Rydberg blockade on an 11-site fragment of the face-centred cubic lattice, at detuning Δ = −1

Among 11 atoms, the blockaded pairs are 1–2, 1–3, 2–3, 3–5, 4–6, 4–7, 5–8, 6–7, 7–9, 8–10, 8–11, 9–10, 10–11. No such pair may be doubly excited. In units of half the Rabi frequency, H = −Σ σˣᵢ − Δk on the allowed configurations, where k counts excited atoms and Δ = −1. Bound the lowest energy E₀.

Bounds, including those on Hψ/ψ, ⟨k⟩ and the cliques' levels, are rounded outwards (lower ones down, upper ones up). Widths come from the printed bounds.

Keeping the blockade only inside the cliques {1,2,3}, {4,6,7}, {5}, {8,10,11}, {9} enlarges the space, which can only lower the energy. Each clique is then a superatom whose drive grows as √size, with lowest level −(−1 + √(1 + 4×3))/2 > −1.303 and −(−1 + √(1 + 4×1))/2 > −0.619, so E₀ ≥ −3×1.303 − 2×0.619 = −5.147.

Off-diagonal elements are ≤ 0, so E₀ ≥ min Hψ/ψ for any ψ > 0 (Barta). The N(k) configurations with k excitations leave at most F(k) atoms free to be excited. Take ψ = 0.49ᵏ. Then Hψ/ψ (last column) is lowest for an excited set that leaves the most free:
k | N | such a set | its free atoms | F | −k/0.49 + k − 0.49F ≥
0 | 1 | {} | {1…11} | 11 | −5.39
1 | 11 | {1} | {4…11} | 8 | −4.97
2 | 42 | {1,5} | {4,6,7,9,10,11} | 6 | −5.03
3 | 64 | {1,5,11} | {4,6,7,9} | 4 | −5.09
4 | 32 | {1,5,9,11} | {4,6} | 2 | −5.15
5 | 4 | {1,4,5,9,11} | {} | 0 | −5.21
So this ψ gives E₀ ≥ −5.39. From above, ψ = 0.45ᵏ weights the rows by N×0.2025ᵏ ≈ 1, 2.23, 1.72, 0.531, 0.0538, 0.00136. The unrounded weights give ⟨k⟩ ≥ 1.352, so E₀ ≤ −(−1 + 2/0.45)⟨k⟩ ≤ −4.65.

Now let ψ be any function of k. Barta gives E₀ ≥ −5.07 if every ratio r(k) = ψ(k+1)/ψ(k) has F(k)r(k) ≤ 5.07 + k − k/r(k−1). Rounding each down:
  r(0) = 5.07/11 → 0.46
  r(1) = (5.07 + 1 − 1/0.46)/8 → 0.487
  r(2) = (5.07 + 2 − 2/0.487)/6 → 0.493
  r(3) = (5.07 + 3 − 3/0.493)/4 → 0.496
  r(4) = (5.07 + 4 − 4/0.496)/2 → 0.502
and finally 5.07 + 5 − 5/0.502 ≈ 0.11 ≥ 0. This is a tridiagonal eigenproblem with squared off-diagonals (k+1)F(k) = 11, 16, 18, 16, 10. Rayleigh's upper bound replaces F(k) by its mean (k+1)N(k+1)/N(k), giving 11, 2²×42/11 ≈ 15.3, 3²×64/42 ≈ 13.7, 4²×32/64 ≈ 8.00, 5²×4/32 ≈ 3.13.

Or each excited atom brings its own factor:
atoms | neighbours | factor | true occupation ≈
1, 2, 4, 6 | 1: {2,3} | 0.44 | 0.13
5, 9 | 5: {3,8} | 0.61 | 0.17
11 | 11: {8,10} | 0.46 | 0.15
3, 7 | 3: {1,2,5} | 0.39 | 0.07
8, 10 | 8: {5,10,11} | 0.39 | 0.08
Of the 154 configurations, none is worse than the first of these three:
  {3,4,8,9} excited, none free: 4 − 2/0.39 − 1/0.44 − 1/0.61 ≥ −5.041
  {3,4,8} excited, {9} free: 3 − 2/0.39 − 1/0.44 − 0.61 ≥ −5.011
  {3,8} excited, {4,6,7,9} free: 2 − 2/0.39 − 2×0.44 − 0.39 − 0.61 ≥ −5.009
So E₀ ≥ −5.041, against −5.39 with one factor.

Barta's and Rayleigh's bounds, each optimized separately, with parameters counted after symmetry and widths relative to the 4.6979 that driving provably gains:
  ψ(k), from the two tridiagonal eigenvalues (5 parameters): [−5.0663, −4.6645], 8.6%
  a factor per excited atom (5 parameters): [−5.0078, −4.6945], 6.7%
  × a function of k (9 parameters): [−4.8534, −4.6954], 3.4%
  × a factor per free atom (12 parameters): [−4.7061, −4.6979], 0.17%
  × second-neighbour pair factors (13 parameters): [−4.7050, −4.6979], 0.15%
  eigenvector (all 154 configurations): [−4.6980, −4.6979]

Elsewhere ψ(k) gives [−2.39, −2.33] at Δ = −4, [−7.10, −6.24] at Δ = 0, [−13.67, −11.86] at Δ = 2 and [−100.50, −100.15] at Δ = 20. For large Δ the ends approach −5Δ − 10/Δ and −5Δ − 3.13/Δ.